A ferromagnet with one antiferromagnetic bond on a graph of six sites and twelve bonds

For spins ½, Dᵢⱼ = 1/4 − Sᵢ·Sⱼ projects a pair on its singlet. Up to which K is the polarized state, of energy 0, a ground state?
  (a) H = D₁₂ + 3D₁₄ + 3D₂₃ + D₂₄ + D₂₅ + 3D₂₆ + 2D₃₄ + 2D₃₅ + 3D₃₆ + 3D₄₅ + 2D₄₆ − K·D₁₃
  (b) H = D₁₂ + D₁₃ + D₁₄ + 2D₂₃ + 2D₂₄ + D₂₆ + 2D₃₄ + D₃₅ + D₃₆ + D₄₅ + D₄₆ − K·D₂₅
  (c) H = D₁₂ + D₁₃ + D₁₄ + D₂₃ + D₂₄ + D₂₅ + D₂₆ + D₃₅ + D₃₆ + D₄₅ + D₄₆ − K·D₃₄

Bounds are rounded outwards (lower ones down, upper ones up).

(a) By the octopus inequality of Caputo, Liggett and Richthammer, a star of positive couplings obeys Σᵢ JᵢDₖᵢ ≥ Σ JᵢJⱼDᵢⱼ/ΣJ, summed over the pairs of its ends, just as a star of conductances equals a mesh. Remove sites 5, 6, 2 and 4 in turn:
  D₂₅ + 2D₃₅ + 3D₄₅ ≥ (1/3)D₂₃ + (1/2)D₂₄ + D₃₄, making (10/3)D₂₃, (3/2)D₂₄ and 3D₃₄
  3D₂₆ + 3D₃₆ + 2D₄₆ ≥ (9/8)D₂₃ + (3/4)D₂₄ + (3/4)D₃₄, making (107/24)D₂₃, (9/4)D₂₄ and (15/4)D₃₄
  D₁₂ + (107/24)D₂₃ + (9/4)D₂₄ ≥ (107/185)D₁₃ + (54/185)D₁₄ + (963/740)D₃₄, making (609/185)D₁₄ and (1869/370)D₃₄
  (609/185)D₁₄ + (1869/370)D₃₄ ≥ (2581/1295)D₁₃, making (18/7)D₁₃
So H ≥ (18/7 − K)D₁₃, whatever the number of flipped spins.

One flipped spin with amplitudes cᵢ has 2⟨ψ|Dᵢⱼ|ψ⟩ = (cᵢ − cⱼ)². Take the network's voltages, in reverse order: c₁ = 147, c₃ = 0,
  c₄ = (58c₁ + 89c₃)/147 = 58
  c₂ = (24c₁ + 107c₃ + 54c₄)/185 = 36
  c₆ = (3c₂ + 3c₃ + 2c₄)/8 = 28
  c₅ = (c₂ + 2c₃ + 3c₄)/6 = 35
Then 2⟨ψ|H|ψ⟩ = 111² + 3·89² + 3·36² + 22² + 1² + 3·8² + 2·58² + 2·35² + 3·28² + 3·23² + 2·30² − 147²K = 55566 − 21609K. The threshold is exactly K = 18/7 ≈ 2.5714.

Subtracting the mean of c leaves this unchanged, and makes the squared norm 28278 − 304²/6 = 38626/3. At K = 3, then, the ground-state energy is at least 18/7 − 3 = −3/7 ≥ −0.4286 and at most (55566 − 64827)/(2·(38626/3)) ≤ −0.3596. Numerically (uncertified) it is −0.364.

(b) Remove sites 1, 6, 3 and 4 in turn:
  D₁₂ + D₁₃ + D₁₄ ≥ (1/3)D₂₃ + (1/3)D₂₄ + (1/3)D₃₄, making (7/3)D₂₃, (7/3)D₂₄ and (7/3)D₃₄
  D₂₆ + D₃₆ + D₄₆ ≥ (1/3)D₂₃ + (1/3)D₂₄ + (1/3)D₃₄, making (8/3)D₂₃, (8/3)D₂₄ and (8/3)D₃₄
  (8/3)D₂₃ + (8/3)D₃₄ + D₃₅ ≥ (64/57)D₂₄ + (8/19)D₂₅ + (8/19)D₄₅, making (72/19)D₂₄ and (27/19)D₄₅
  (72/19)D₂₄ + (27/19)D₄₅ ≥ (216/209)D₂₅, making (16/11)D₂₅
So H ≥ (16/11 − K)D₂₅.

The voltages are c₂ = 11, c₅ = 0,
  c₄ = (8c₂ + 3c₅)/11 = 8
  c₃ = (8c₂ + 8c₄ + 3c₅)/19 = 8
  c₆ = (c₂ + c₃ + c₄)/3 = 9
  c₁ = (c₂ + c₃ + c₄)/3 = 9
Then 2⟨ψ|H|ψ⟩ = 2² + 1² + 1² + 2·3² + 2·3² + 2² + 8² + 1² + 8² + 1² − 11²K = 176 − 121K. The threshold is exactly K = 16/11 ≈ 1.4545.

The squared norm becomes 411 − 45²/6 = 147/2. At K = 2, then, the ground-state energy is at least 16/11 − 2 = −6/11 ≥ −0.5455 and at most (176 − 242)/(2·(147/2)) = −22/49 ≤ −0.4489. Numerically it is −0.462.

(c) Remove sites 1, 5, 2 and 6 in turn:
  D₁₂ + D₁₃ + D₁₄ ≥ (1/3)D₂₃ + (1/3)D₂₄ + (1/3)D₃₄, making (4/3)D₂₃ and (4/3)D₂₄
  D₂₅ + D₃₅ + D₄₅ ≥ (1/3)D₂₃ + (1/3)D₂₄ + (1/3)D₃₄, making (5/3)D₂₃, (5/3)D₂₄ and (2/3)D₃₄
  (5/3)D₂₃ + (5/3)D₂₄ + D₂₆ ≥ (25/39)D₃₄ + (5/13)D₃₆ + (5/13)D₄₆, making (17/13)D₃₄, (18/13)D₃₆ and (18/13)D₄₆
  (18/13)D₃₆ + (18/13)D₄₆ ≥ (9/13)D₃₄, making 2D₃₄
So H ≥ (2 − K)D₃₄.

The voltages are c₃ = 2, c₄ = 0,
  c₆ = (c₃ + c₄)/2 = 1
  c₂ = (5c₃ + 5c₄ + 3c₆)/13 = 1
  c₅ = (c₂ + c₃ + c₄)/3 = 1
  c₁ = (c₂ + c₃ + c₄)/3 = 1
Then 2⟨ψ|H|ψ⟩ = 1² + 1² + 1² + 1² + 1² + 1² + 1² + 1² − 2²K = 8 − 4K. The threshold is exactly K = 2.

The squared norm becomes 8 − 6²/6 = 2. At K = 3, then, the ground-state energy is at least 2 − 3 = −1 and at most (8 − 12)/(2·2) = −1. Numerically it is −1.000.